Sum-rule bounds on the π polarizability of phenylborane

Phenylborane, C₆H₇B, is the planar ring C(BH₂)–CH–CH–CH–CH–CH, numbered 1 to 6 in that order, with B7 on C1. The ring atoms lie on a circle in the yz plane, with z pointing from its centre to C1 and numbers increasing from +z towards +y, and outside bonds are radial (120° angles within substituents). Its bonds, and their symmetric copies, are C1–C2 = 1.41, C2–C3 = 1.40, C3–C4 = 1.40, C1–B7 = 1.54, B–H = 1.19 and C–H = 1.09 Å. Ĥ is the Coulomb Hamiltonian of 6 π electrons (42 more are frozen) in 7 orbitals: π₁² π₂² π₃² of Hartree–Fock (RHF) in cc-pVDZ, and the 4 virtual π combinations closest to the STO-3G space. Its rounded integrals define a finite-basis problem, not the continuum one. Energies are in Eh, with totals counted from E(RHF) = −255.979 Eh. The Fock levels are π₁ −0.502, π₂ −0.344 (34% on C1), π₃ −0.339 (26% each on C3 and C5), π₄ 0.153 (48% on B7), π₅ 0.237 (26% each on C2 and C6), π₆ 0.311 (39% on B7) and π₇ 0.476 (24% on C1). Percentages are uncertified weights of orbitals on atoms and, below, of vectors in excitations i → a of the RHF determinant (only the largest are listed).

ψ is the lowest of 260 ¹A₁ states (in C₂v). An excited state n, at ω above it, has strength s = |⟨n|Z|ψ⟩|², where Z sums the electrons' coordinates. Bound α_zz = 2Σs/ω, and likewise α_yy, in atomic units, from the sums m_k = Σsωᵏ, which are expectation values in ψ, and a sharp floor under ω. Bounds are rounded outwards. Widths are taken from the printed bounds; other table entries, intermediate steps and diagnostics use unrounded values.

Z takes ψ into 259 excited ¹A₁ states, as 56% π₂ → π₄ and 34% π₃ → π₅. The lowest (82% π₂ → π₄) has ω ≥ Δ = 0.313. Both ψ and Δ come from an untimed diagonalization, and are then verified. The sums are m₀ = 6.05343, m₁ = 2.30374, m₂ = 0.921398 and m₃ = 0.397850. Putting every ω at Δ gives Unsöld's α_zz ≤ 2m₀/Δ = 12.107/0.313 ≈ 38.7. The mean is a₁ = m₁/m₀ = 0.38057, so by convexity α_zz ≥ 12.107/0.38057 ≈ 31.8. With the variance b₁² = m₂/m₀ − a₁² ≈ 0.00738, the worst case is a 2×2 matrix with elements a₁, b₁ and a* that has one level at Δ. That needs a* = 0.313 + 0.00738/(0.38057 − 0.313) ≈ 0.4222, so α_zz ≤ 12.107/(0.38057 − 0.00738/0.4222) ≈ 33.4. From m₃ the true element is a₂ ≈ 0.6760, and 12.107/(0.38057 − 0.00738/0.6760) ≈ 32.75 is a lower bound again. In general the sums through m_2k fix k Lanczos steps, and α_zz = 2m₀/(a₁ − b₁²/(a₂ − b₂²/…)). As the derivatives of 1/ω alternate in sign, this is too low when cut off after a_k (Gauss), and too high when closed by the a* that puts a pole at Δ (Radau):
k | a_k | b_k | a* | α_zz ≥ | ≤ | width/middle
1 | 0.3806 | 0.08590 | 0.4222 | 31.8 | 33.4 | 4.9%
2 | 0.6760 | 0.3027 | 0.6739 | 32.75 | 33.00 | 0.76%
3 | 0.8632 | 0.3324 | 0.8968 | 32.933 | 32.971 | 0.12%
4 | 1.209 | 0.3994 | 0.8238 | 32.9592 | 32.9652 | 0.018%

The 4 steps take 0.5 ms. At k = 2, Gauss puts the rounded strengths 5.643 at 0.357 and 0.410 at 0.699, and Radau 2.947 at 0.313, 3.044 at 0.434 and 0.062 at 0.984. The uncertified spectrum's main lines are 2.54 at 0.313 (82% π₂ → π₄), 1.88 at 0.398 (73% π₃ → π₅) and 0.978 at 0.453 (48% π₂ → π₆). Radau's pole at Δ gives 57% of its bound, and the real level 49% of α_zz. The upper side has 14% of the unrounded slack. The oscillator strengths sum to 2m₁ = 4.61, against 6 active electrons.

Y takes ψ into 230 excited ¹B₂ states, as 43% π₂ → π₅, 28% π₃ → π₄ and 21% π₃ → π₆. The lowest (48% π₃ → π₄) has ω ≥ Δ = 0.229. Here m₀ = 4.398, so α_yy ≤ 8.795/0.229 ≈ 38.5, and then:
k | a_k | b_k | a* | α_yy ≥ | ≤ | width/middle
1 | 0.4334 | 0.08295 | 0.2627 | 20.2 | 21.6 | 6.7%
2 | 0.7378 | 0.3168 | 0.4402 | 20.73 | 20.95 | 1.1%
3 | 0.7961 | 0.3944 | 0.6661 | 20.831 | 20.884 | 0.25%

By each table's last row, the difference α_zz − α_yy lies in [12.0752, 12.1342], and its sign is settled at k = 1. At a frequency ν < 0.313, 2/ω becomes 1/(ω − ν) + 1/(ω + ν). At k = 4, the ν² coefficient of α_zz lies in [263.69, 264.55], and α_zz(ν) in:
ν | k = 1 | k = 2 | k = 4
0.094 | [33.8, 36.1] | [35.12, 35.56] | [35.481, 35.499]
0.19 | [42.3, 49.0] | [45.2, 47.4] | [46.86, 47.05]
0.28 | [69.3, 133.7] | [83.1, 118.5] | [104.7, 114.2]